Free energy of a mixed-spin Heisenberg cluster of seven sites

Quantum spins a of size 2 and b, c, d, e, f, g of size 1/2 have H = ΣJ S·S′ = a·b + a·c + a·d + a·e + a·g + b·c + b·d + b·f + c·d + c·f. With ħ and Boltzmann's constant 1, bound F = −T ln Z at T = 2.

Bounds are rounded outwards (lower ones down, upper ones up), and the gaps between them come from the printed numbers.

There are 5 × 2⁶ = 320 states. With X = S(S + 1) = 6 and 3/4, the means mₙ of Hⁿ over them are m₁ = 0, m₂ = ΣJ²XX′/3 = (5×(3/4)×6 + 5×(3/4)²)/3 = 135/16 and, with five triangles, abc, abd, acd, bcd and bcf, m₃ = (2/3)ΣΠ(JX) − ΣJ³XX′/6 = (2/3)(3×27/8 + 2×27/64) − (405/16)/6 = 99/32. Exact integer traces give the next ones as 46221/256, 35835/256, 21609939/4096, 42650265/8192.

Adding angular momenta, b·(a + d) ≥ −7/4, (a·c + a·d + c·d) ≥ −11/4, a·(e + g) ≥ −3 and (b·c + b·f + c·f) ≥ −3/4, so H ≥ −33/4. Parallel spins give the ceiling 25/4.

Z/320 is the mean over the spectrum of φ(x) = exp(−(1/2)x), whose derivatives alternate in sign. A Gauss, Radau or Lobatto rule replaces the spectrum by a few weighted nodes with the same first K moments. It fixes none, one or both of those two ends as nodes, and the others are the roots of an orthogonal polynomial. By Hermite's remainder it overestimates Z if it has a node at −33/4, and otherwise underestimates it.
K = 2: Radau gives (15/136) φ(−33/4) + (121/136) φ(45/44) ≈ 6.823655 + 0.533536, so F ≥ −15.528.
   Radau gives (125/152) φ(−27/20) + (27/152) φ(25/4) ≈ 1.615 + 0.008, so F ≤ −12.505.
K = 3: Lobatto gives 0.049096 φ(−33/4) + 0.8250 φ(−213/460) + 0.1259 φ(25/4) ≈ 3.037 + 1.040 + 0.006, so F ≥ −14.351.
   Gauss, from the roots of 240x² − 88x − 2025, gives 0.5315 φ(−2.727) + 0.4685 φ(3.094) ≈ 2.078 + 0.100, so F ≤ −13.093.
K = 4: Radau, from the roots of 60144x² − 123640x − 403569, gives 0.022059 φ(−33/4) + 0.63667 φ(−1.7590) + 0.3413 φ(3.815) ≈ 1.3647 + 1.5342 + 0.0507, so F ≥ −13.700.
   Radau, from the roots of 20400x² + 50240x − 94203, gives 0.3288465 φ(−3.70808) + 0.5945093 φ(1.24533) + 0.07664419 φ(25/4) ≈ 2.100 + 0.319 + 0.003, so F ≤ −13.305.
K = 5: Lobatto, from the roots of 1173056x² + 1111740x − 6239851, gives 0.010545 φ(−33/4) + 0.43608 φ(−2.8284) + 0.4894 φ(1.881) + 0.06401 φ(25/4) ≈ 0.652 + 1.794 + 0.191 + 0.003, so F ≥ −13.479.
   Gauss, from the roots of x³ − 0.44052x² − 21.237x + 0.62312, gives 0.20946 φ(−4.4087) + 0.6026 φ(0.02932) + 0.1879 φ(4.820) ≈ 1.8986 + 0.5938 + 0.0169, so F ≤ −13.376.
K = 6: Radau, from the roots of x³ − 2.36483x² − 17.2812x + 13.5354, gives 0.0058693 φ(−33/4) + 0.30707 φ(−3.559) + 0.54397 φ(0.7326) + 0.14309 φ(5.191) ≈ 0.363 + 1.820 + 0.377 + 0.011, so F ≥ −13.426.
   Radau, from the roots of x³ + 3.3744x² − 11.842x − 16.993, gives 0.12352 φ(−5.0525) + 0.50888 φ(−1.178) + 0.31646 φ(2.856) + 0.051139 φ(25/4) ≈ 1.545 + 0.917 + 0.076 + 0.002, so F ≤ −13.400.

Twenty traces took 0.04 s. Gaps are relative to −T ln 320 − F, which is 1.87 at the last row's midpoint, and K = 11 is skipped.
K | F ≥ | F ≤ | gap
6 | −13.426 | −13.400 | 1.4%
7 | −13.4108 | −13.4059 | 0.26%
8 | −13.40831 | −13.40738 | 0.050%
9 | −13.40774 | −13.40759 | 0.0080%
10 | −13.407669 | −13.407644 | 0.0013%
12 | −13.40765229 | −13.40765186 | 2.3×10⁻⁵%
For the lower bound at K = 6, the bond-by-bond floor −45/4 gives −13.451, and the floor −7.10 from a certified diagonalization gives −13.418.

The susceptibility has χT = tr M²e^(−H/T)/Z, with M = ΣSᶻ. The same rules bound that trace, on the spectrum weighted by M², and it is divided by the opposite bound on Z. The mean of M² over all states is ΣX/3 = 7/2, that of M²H is (2/9)ΣJXX′ = 45/8, and higher powers of H give 1159/32, 17565/128, 460887/512, 8925245/2048. With K = 12:
T | F ≥ | F ≤ | χT ≥ | χT ≤
8 | −46.664 | −46.663 | 2.852 | 2.853
4 | −24.079 | −24.078 | 2.323 | 2.324
2 | −13.408 | −13.407 | 1.579 | 1.580
1 | −8.930 | −8.928 | 0.852 | 0.854
1/2 | −7.51 | −7.44 | 0.33 | 0.46